Stretching zero-point energy of 3-bromooxetane

Consider the 5 bonds to hydrogen of 3-bromooxetane (SMILES BrC1COC1), leaving out all other motion: 1 is C–H (1.096 Å, a = 1.96 Å⁻¹); 2 and 3 are C–H (1.105 Å, a = 1.97 Å⁻¹); 4 and 5 are C–H (1.103 Å, a = 1.96 Å⁻¹). With Δrᵢ a bond's extension and aᵢ its Morse parameter, let xᵢ = aᵢΔrᵢ ∈ ℝ, pᵢ = −i∂/∂xᵢ and yᵢ = 1 − exp(−xᵢ). Wilson's kinetic matrix and B3LYP/def2-SVP force constants, rounded and without couplings under 0.4%, give symmetric matrices g and f. In cm⁻¹, H = p·gp + y·fy, with

p·gp = 69.7(p₁² + p₄² + p₅²) + 70.4(p₂² + p₃²) − 3.6(p₂p₄ + p₃p₅),
y·fy = 35500y₁² + 33200(y₂² + y₃²) + 33900(y₄² + y₅²) + 660(y₂y₄ + y₃y₅).

Bound its lowest eigenvalue E. All claims are about this model, not about experiment.

Bounds, including any figure marked "at least", are rounded outwards (lower ones down, upper ones up); within lower bounds, ε and d·η/2 are rounded up, and the bonds' energies down, while the full N is shrunk slightly. The percentages below come from the printed numbers.

Uncoupled, each bond would be a Morse oscillator with energy √(gᵢᵢfᵢᵢ) − gᵢᵢ/4, in all 1555.5817 + 2·1511.2165 + 2·1519.7250 = 7617.4647. Since |2gᵢⱼpᵢpⱼ| ≤ ε(gᵢᵢpᵢ² + gⱼⱼpⱼ²) for ε = |gᵢⱼ|/√(gᵢᵢgⱼⱼ), and likewise for f, paying for the cross terms leaves the shares (1, 0.974, 0.974, 0.974, 0.974) of the gᵢᵢ and (1, 0.99, 0.99, 0.99, 0.99) of the fᵢᵢ. So E ≥ 1555.58 + 2·1484.1 + 2·1492.45 = 7508.68, and with one quantum in bond 2 the next level is at least 10374.04.

Completing a square with any vector field F(x) gives p·gp ≥ div F − F·g⁻¹F. Take F = N(y − η) for a matrix N with diagonal d, so that div F = Σdᵢ(1 − yᵢ), and put η = f⁻¹d/2. What remains is a quadratic form, and

E ≥ tr N − d·η/2 whenever f − Nᵀg⁻¹N ⪰ 0.

For N = diag(1573, 1516.4, 1516.4, 1524.7, 1524.7) that matrix has the pivots 0.301, 516, 516, 2.97, 2.97, and E ≥ 7655.2 − 85.68. The choice N = √(gf) makes the matrix vanish. Its trace is half the sum of the harmonic frequencies 3039.8, 3039.8, 3091.2, 3091.2, 3146.0, which before their rounding is at least 7703.9717. It has d = (1573.01, 1528.57, 1528.57, 1536.91, 1536.91) and η = (0.0222, 0.0228, 0.0228, 0.0224, 0.0224), whose unrounded values give d·η/2 ≤ 86.7708. A rounded version that passes the test exactly is N = [1573, 0, 0, 0, 0; 0, 1528.57, 0, −12.33, 0; 0, 0, 1528.57, 0, −12.33; 0, −11.99, 0, 1536.9, 0; 0, 0, −11.99, 0, 1536.9], which gives 7617.169.

From above, take the product of exp(−bᵢ(1 − mᵢ)xᵢ + bᵢyᵢ), with b = (22.57, 21.72, 21.72, 22.05, 22.05) and means ⟨y⟩ = m = (0.0222, 0.0228, 0.0228, 0.0224, 0.0224). Its energy is 3765.786 (kinetic) + 3765.654 (variances) + 86.707 (m·fm). Ritz's method multiplies it by polynomials in y. Each distance below is to the best opposite bound, 7617.208432 or 7617.208433, relative to the anharmonic correction 86.7708.

method | bound | distance | time
N diagonal | ≥ 7569.52 | 55% | 20 ms
N on bonds that meet (9 entries) | ≥ 7617.2009 | 0.0087% | 10 ms
N full (25 entries) | ≥ 7617.2009 | 0.0087% | 5 ms
degree 0 (1 function) | ≤ 7618.15 | 1.1% | 30 ms
degree 2 (21 functions) | ≤ 7617.224 | 0.018% | 30 ms
degree 4 (126 functions) | ≤ 7617.208448 | 1.8×10⁻⁵% | 30 ms
degree 6 (462 functions) | ≤ 7617.208433 | 1.2×10⁻⁶% | 30 ms

Temple's inequality, with the variance 0.001258 at degree 6 and the next level's bound 10374.04, gives E ≥ 7617.208432. That beats the full N. So 7617.208432 ≤ E ≤ 7617.208433 for 3-bromooxetane, and the uncoupled value is too high by at least 0.25.

Forcing some entries of N to zero, and maximizing its trace again, shows what the 5 kinds of pair with the largest |NᵢⱼNⱼᵢ| are worth; the loss is the fall in the lower bound. Couplings are relative to the geometric mean of the diagonal, and the correlation of the y's is the Ritz state's.

pairs | bonds | in g | in f | correlation | loss
(2,4) (3,5) | C–H, C–H | −0.026 | 0.010 | −0.018 | 48
(1,2) (1,3) | C–H, C–H | 0 | 0 | 0.000 | <0.3
(1,4) (1,5) | C–H, C–H | 0 | 0 | 0.000 | <0.3
(2,3) | C–H, C–H | 0 | 0 | −2×10⁻¹¹ | <0.3
(2,5) (3,4) | C–H, C–H | 0 | 0 | −2×10⁻¹¹ | <0.3

For other masses, recalculate the full N, and the Ritz value at degree 6 with b and m adapted to the new g. A deuteron on bond 1 makes g₁₁ = 37.6 and 7207.5547 ≤ E ≤ 7207.5623. A deuteron on bond 2 makes g₂₂ = 37.97 and 7219.0008 ≤ E ≤ 7219.0089. A deuteron on bond 4 makes g₄₄ = 37.6 and 7216.8178 ≤ E ≤ 7216.8259. In this model deuterium therefore prefers bond 1 (C–H), by at least 9.2 cm⁻¹.

Gaps and ratios use the printed bounds unless stated. Intermediate decimals and uncertified values are each rounded from full precision. The final lower bound is from Temple's inequality. The rounded N that is printed proves less.